Klein–Gordon levels of a spinless particle in an inverse power, from both sides

In the continuum in three dimensions (ħ = c = 1, unit mass), (E − V)²ψ = (1 − ∇²)ψ with V = −0.2/r^(3/4). Bound the lowest positive E for ℓ = 0, ℓ = 1 and ℓ = 2. Errors are relative to the binding energy 1 − E.

Bounds are rounded outwards (lower ones down, upper ones up). Errors come from the printed numbers.

In each sector, and for any φ(r), completing a square gives 1 − ∇² ≥ M = 1 + φ′ + (2ℓ + 2)φ/r − φ². A solution needs (E − V)² ≥ M somewhere, and V ≤ 0, so E ≥ inf L with L = V + √M. From above, a trial energy E < 1 is at or above the level once ⟨(E − V)²⟩ ≥ 1 + ⟨p²⟩ in some state, so any reduced radial function u gives E ≤ ⟨V⟩ + √(1 + ⟨p²⟩ − ⟨V²⟩ + ⟨V⟩²). From a simple start, and with coefficients from convex optimization, each step adds the term that does best and can be rounded and proved in interval arithmetic, with near ties going to the shorter formula. A few of the others, picked by rank, are compared with it, using unrounded and uncertified optima. The tables give L at a few radii, the lower bound's error, and the time to round and prove it. Errors are measured from the middle of a validated node count's interval.

Take ℓ = 0.
1. With φ = 0.002/r + 0.22, M = 0.001996/r² + 0.43912/r + 0.9516 and L ≥ 0.9595, tightest at r ≈ 4.1.
2. Adding r/(5 + r) removes 93% of the error. That gain would be 98% as large with 1/√r and 67% with r e^(−0.5r). With φ = 0.0017/r + 0.176 + 0.082r/(5 + r), M = 0.00169711/r² + 0.3514016/r + 0.969024 + 0.2457212/(5 + r) − 0.028864r/(5 + r) − 0.082r/(5 + r)² − 0.006724r²/(5 + r)² and L ≥ 0.96175, tightest at r ≈ 2.8 and 11.
3. Adding e^(−r) removes 87% of the error. That gain would be 93% as large with 1/√r and 30% with r/(400 + r²). With φ = 0.0022/r + 0.1743 + 0.08305r/(5 + r) − 0.016e^(−r), φ′ + 2φ/r = 0.0022/r² + 0.3486/r + 0.08305(15 + 2r)/(5 + r)² + 0.016(r − 2)e^(−r)/r and L ≥ 0.961905, tightest at r ≈ 4.5.
4. Adding r/(0.04 + r²) removes 47% of the error. That gain would be 98% as large with r e^(−5r) and 20% with r/√(400 + r²). With φ = 0.0021/r + 0.1754 + 0.08167r/(5 + r) − 0.013e^(−r) − 0.0027r/(0.04 + r²), φ′ + 2φ/r = 0.0021/r² + 0.3508/r + 0.08167(15 + 2r)/(5 + r)² + 0.013(r − 2)e^(−r)/r − 0.0675(3 + 25r²)/(1 + 25r²)² and L ≥ 0.961916, tightest at r ≈ 1.4, 3.7 and 8.5.
A node count gives 0.9619284 < E < 0.9619285.
step | L(1) | L(3) | L(5.9) | L(10) | L(20) | error | time
1 | 0.9801 | 0.9602 | 0.9601 | 0.9622 | 0.9655 | 6.4% | 50 ms
2 | 0.96439 | 0.96176 | 0.96182 | 0.96177 | 0.96191 | 0.47% | 0.1 s
3 | 0.961942 | 0.961919 | 0.961907 | 0.961908 | 0.962079 | 0.062% | 0.3 s
4 | 0.961951 | 0.961918 | 0.961920 | 0.961920 | 0.962105 | 0.033% | 0.4 s
u = r e^(−0.22r) has ⟨p²⟩ = 0.0484, ⟨V⟩ ≈ −0.0612097 and ⟨V²⟩ = 0.00088√11 √π ≈ 0.0051731, so the root is about 1.0232172 and E ≤ 0.962008 (0.21%). u = r^1.05 e^(−0.229r) has ⟨p²⟩ ≈ 0.0476736, ⟨V⟩ ≈ −0.0609553 and ⟨V²⟩ ≈ 0.0050409, so the root is about 1.0229117 and E ≤ 0.961957 (0.075%). The Schrödinger level, near 0.962805 with its rest mass, is too high by about 2.3%.

Take ℓ = 1.
1. With φ = 0.0003/r + 0.146, M = 0.00089991/r² + 0.5839124/r + 0.978684 and L ≥ 0.98251, tightest at r ≈ 14.
2. Adding 1/(10 + r) removes 97% of the error. That gain would be 101% as large with 1/√r (which couldn't be rounded and proved). With φ = 0.0005/r + 0.1693 − 0.6507/(10 + r), M = 0.00149975/r² + 0.6770307/r + 0.97133751 − 2.6021493/(r(10 + r)) + 0.22032702/(10 + r) + 0.22728951/(10 + r)² and L ≥ 0.983069, tightest at r ≈ 7.8 and 20.
3. Adding r e^(−0.2r) removes 78% of the error. That gain would be 91% as large with e^(−0.5r). With φ = 0.0005/r + 0.1716 − 0.7335/(10 + r) + 0.00122r e^(−0.2r), φ′ + 4φ/r = 0.0015/r² + 0.6864/r − 0.7335(40 + 3r)/(r(10 + r)²) + 0.000244(25 − r)e^(−0.2r) and L ≥ 0.9830816, tightest at r ≈ 5.7, 14 and 29.
A node count gives 0.98308524 < E < 0.98308525.
step | L(5) | L(9.8) | L(16) | L(24) | L(40) | error | time
1 | 0.98685 | 0.98285 | 0.98256 | 0.98306 | 0.98406 | 3.4% | 40 ms
2 | 0.983166 | 0.983075 | 0.983074 | 0.983073 | 0.983147 | 0.096% | 0.3 s
3 | 0.9830855 | 0.9830844 | 0.9830821 | 0.9830826 | 0.9830913 | 0.022% | 0.3 s
u = r² e^(−0.14r) has ⟨p²⟩ = 0.0196, ⟨V⟩ ≈ −0.0265757 and ⟨V²⟩ = 7√7 √π/40000 ≈ 0.0008207, so the root is about 1.0096958 and E ≤ 0.983121 (0.21%). u = r^2.17 e^(−0.156r) has ⟨p²⟩ ≈ 0.02071706, ⟨V⟩ ≈ −0.02716339 and ⟨V²⟩ ≈ 0.00084671, so the root is about 1.01025155 and E ≤ 0.9830882 (0.017%).

Take ℓ = 2.
1. With φ = 0.0002/r + 0.114, M = 0.00099996/r² + 0.6839544/r + 0.987004 and L ≥ 0.98926, tightest at r ≈ 26.
2. Adding 1/(20 + r) removes 98% of the error. That gain would be 101% as large with 1/√r (which couldn't be rounded and proved). With φ = 0.0002/r + 0.1343 − 1.041/(20 + r), M = 0.00099996/r² + 0.80574628/r + 0.98196351 − 6.2455836/(r(20 + r)) + 0.2796126/(20 + r) − 0.042681/(20 + r)² and L ≥ 0.9895004, tightest at r ≈ 19 and 40.
3. Adding e^(−0.2r) removes 78% of the error. That gain would be 87% as large with r/√(25 + r²). With φ = 0.06/r + 0.13526 − 1.19/(20 + r) − 0.0215e^(−0.2r), φ′ + 6φ/r = 0.3/r² + 0.81156/r − 5.95(24 + r)/(r(20 + r)²) + 0.0043(r − 30)e^(−0.2r)/r and L ≥ 0.9895045, tightest at r ≈ 12, 24 and 42.
A node count gives 0.989505639 < E < 0.989505640.
step | L(10) | L(19) | L(29) | L(42) | L(60) | error | time
1 | 0.99177 | 0.98946 | 0.98928 | 0.98952 | 0.98992 | 2.3% | 60 ms
2 | 0.989619 | 0.9895008 | 0.9895020 | 0.9895006 | 0.9895122 | 0.050% | 0.2 s
3 | 0.9895080 | 0.9895052 | 0.9895047 | 0.9895046 | 0.9895088 | 0.011% | 0.2 s
u = r³ e^(−0.11r) has ⟨p²⟩ = 0.0121, ⟨V⟩ ≈ −0.0164953 and ⟨V²⟩ ≈ 0.0003001, so the root is about 1.0060179 and E ≤ 0.989523 (0.17%). u = r^3.29 e^(−0.124r) has ⟨p²⟩ ≈ 0.012806214, ⟨V⟩ ≈ −0.016863122 and ⟨V²⟩ ≈ 0.000310798, so the root is about 1.006369605 and E ≤ 0.98950649 (0.0081%).

Without the node counts, the best bounds above put the steps from one of these levels to the next between 0.021124 and 0.021173, and between 0.0064163 and 0.0064249.